A quantum dot of twelve unit cubes in three layers

Layer 1:
· · · ·
A B · ·
· · · ·

Layer 2:
· C · ·
D E F G
H I J ·

Layer 3:
· · · ·
· K L ·
· · · ·

Layers are stacked along z, with x to the right and y up the page. Bound the lowest eigenvalue λ of the continuum −∇² in the union of A to L, with ψ = 0 on its surface. Which shared faces matter most to the lower bound?

Bounds are rounded outwards (lower ones down, upper ones up). Gaps and losses come from the printed bounds.

Enlarging the dot lowers λ, so the enclosing 4×3×3 box gives λ ≥ π²(1/16 + 1/9 + 1/9) ≥ 2.810. The ball of the same volume 12, with a radius just under 1.4203, lies lower too (Faber–Krahn), so λ ≥ π²/1.4203² ≥ 4.892. Along a wall-to-wall chord of length ℓ, the kinetic energy is at least π²/ℓ² per unit probability. Summed over the axis-parallel chords through a point, 1/ℓ² is 1/16 + 1/9 + 1/9 = 41/144 in E; 1/16 + 1/4 + 1/4 = 9/16 in D and F; 1/9 + 1/9 + 1 = 11/9 in I; 1/9 + 1/4 + 1 = 49/36 in B, H, J and K; 1/4 + 1/4 + 1 = 3/2 in A and L; 1/16 + 1 + 1 = 33/16 in G; and no less in C. So λ ≥ 41π²/144 ≥ 2.810.

A plane section, which costs at least its own lowest level (certified separately), can replace two of the chords. Each cube then pays for its section and for the chord normal to it.

normal | sections and their lower bounds | a cheapest cube | λ ≥
x | BCEIK 6.55; ADH, FJL 9.58; G 19.73 | E: 6.55 + π²/16 | 7.16
y | ABDEFGKL 3.60; HIJ 10.96; C 19.73 | E: 3.60 + π²/9 | 4.69
z | CDEFGHIJ 3.20; AB, KL 12.33 | E: 3.20 + π²/9 | 4.29

The inscribed 3×2×1 box DEFHIJ gives λ ≤ 49π²/36 ≤ 13.44. A better trial state mixes the normalized ground states of four boxes, each extended by zero: u₁ on DEFHIJ (3×2×1, level 13.44), u₂ on ABDE (2×1×2, level 14.81), u₃ on EFKL (2×1×2, level 14.81) and u₄ on DEFG (4×1×1, level 20.36). Where they overlap, (∫uᵢuⱼ, ∫∇uᵢ·∇uⱼ) is (0.291, 1.77) for u₁u₂ and u₁u₃; (0.535, 6.92) for u₁u₄; (0.101, 0.500) for u₂u₃; (0.361, 4.66) for u₂u₄; (0.510, 6.59) for u₃u₄. These are rounded to the safe side, and ψ = 5u₁ + 3u₂ + 3u₃ − u₄ has ∫ψ² ≥ 52.702 and ∫|∇ψ|² ≤ 601.44, so λ ≤ 11.42.

Hersch's method gives each shared face its own number p, and adds p∫ψ² over that face to the energy on one side and −p∫ψ² on the other, which changes nothing in total. Each cube then separates into intervals with these Robin coefficients at their ends (∞ at walls), and λ is at least the lowest cube's level. The table gives each interval's two coefficients and its ground state, with rounded constants and coordinates measured within the cube, and adds up the exact levels, each rounded down.

cube | x ends: ground state | y | z | level ≥
A | (∞, −0.8): sin(0.759x) | (∞, ∞): sin(πy) | (∞, −1.5): sinh(1.29z) | 0.57 + 9.86 − 1.66 = 8.77
B | (0.8, ∞): sin(1.96(1−x)) | (∞, ∞): sin(πy) | (∞, −2.3): sinh(2.25z) | 3.83 + 9.86 − 5.06 = 8.63
C | (∞, ∞): sin(πx) | (−3.3, ∞): sinh(3.29(1−y)) | (∞, ∞): sin(πz) | 9.86 − 10.83 + 9.86 = 8.89
D | (∞, −1.3): sinh(0.978x) | (1.6, ∞): sin(2.20(1−y)) | (1.5, ∞): sin(2.17(1−z)) | −0.96 + 4.83 + 4.72 = 8.59
E | (1.3, 1.2): cos(1.43x − 0.74) | (1.7, 3.3): sin(1.82(1−y) + 0.50) | (2.3, 2.2): cos(1.79z − 0.91) | 2.05 + 3.30 + 3.22 = 8.57
F | (−1.2, 3.3): sinh(1.06(1−x) + 0.33) | (1.6, ∞): sin(2.20(1−y)) | (∞, 1.7): sin(2.22z) | −1.13 + 4.83 + 4.94 = 8.64
G | (−3.3, ∞): sinh(3.29(1−x)) | (∞, ∞): sin(πy) | (∞, ∞): sin(πz) | −10.83 + 9.86 + 9.86 = 8.89
H | (∞, −0.7): sin(0.921x) | (∞, −1.6): sinh(1.43y) | (∞, ∞): sin(πz) | 0.84 − 2.04 + 9.86 = 8.66
I | (0.7, 0.6): cos(1.08x − 0.57) | (∞, −1.7): sinh(1.55y) | (∞, ∞): sin(πz) | 1.16 − 2.42 + 9.86 = 8.60
J | (−0.6, ∞): sin(1.05(1−x)) | (∞, −1.6): sinh(1.43y) | (∞, ∞): sin(πz) | 1.10 − 2.04 + 9.86 = 8.92
K | (∞, 0.6): sin(1.88x) | (∞, ∞): sin(πy) | (−2.2, ∞): sinh(2.14(1−z)) | 3.53 + 9.86 − 4.58 = 8.81
L | (−0.6, ∞): sin(1.05(1−x)) | (∞, ∞): sin(πy) | (−1.7, ∞): sinh(1.55(1−z)) | 1.10 + 9.86 − 2.42 = 8.54

Hence λ ≥ 8.54, set by L, which beats the planes' 7.16. Subdividing tightens this. Each row below uses the optimal p on its grid for the lower bound, and Rayleigh–Ritz with piecewise triquadratic functions for the upper one. Graded parts grow as 1:3:5 from both ends.

parts per side | numbers p | functions | lower | upper | gap/upper | time
1 | 15 | 31 | 8.63 | 10.05 | 14% | 10 ms
2 equal | 204 | 471 | 8.87 | 9.87 | 10% | 40 ms
4 equal | 1968 | 4879 | 9.25 | 9.76 | 5.2% | 0.5 s
4 graded | 1968 | 4879 | 9.39 | 9.73 | 3.5% | 0.6 s
6 graded | 7020 | 17831 | 9.52 | 9.71 | 2.0% | 3.7 s

The undivided cubes give 8.639 with optimal p. Here one face at a time is held at p = 0, a plain Neumann cut, and the others are re-optimized.

face | size of its best p | λ ≥ | loss
C–E | 3.34 | 7.394 | 1.245
B–E | 2.29 | 7.595 | 1.044
E–K | 2.25 | 7.603 | 1.036
E–I | 1.69 | 7.737 | 0.902
D–E | 1.32 | 8.053 | 0.586
E–F | 1.23 | 8.076 | 0.563
F–J | 1.70 | 8.309 | 0.330
F–L | 1.66 | 8.322 | 0.317
D–H | 1.62 | 8.408 | 0.231
A–D | 1.57 | 8.421 | 0.218
F–G | 3.34 | 8.539 | 0.100
A–B | 0.76 | 8.606 | 0.033
H–I | 0.69 | 8.611 | 0.028
K–L | 0.63 | 8.614 | 0.025

No other face costs more than the last row.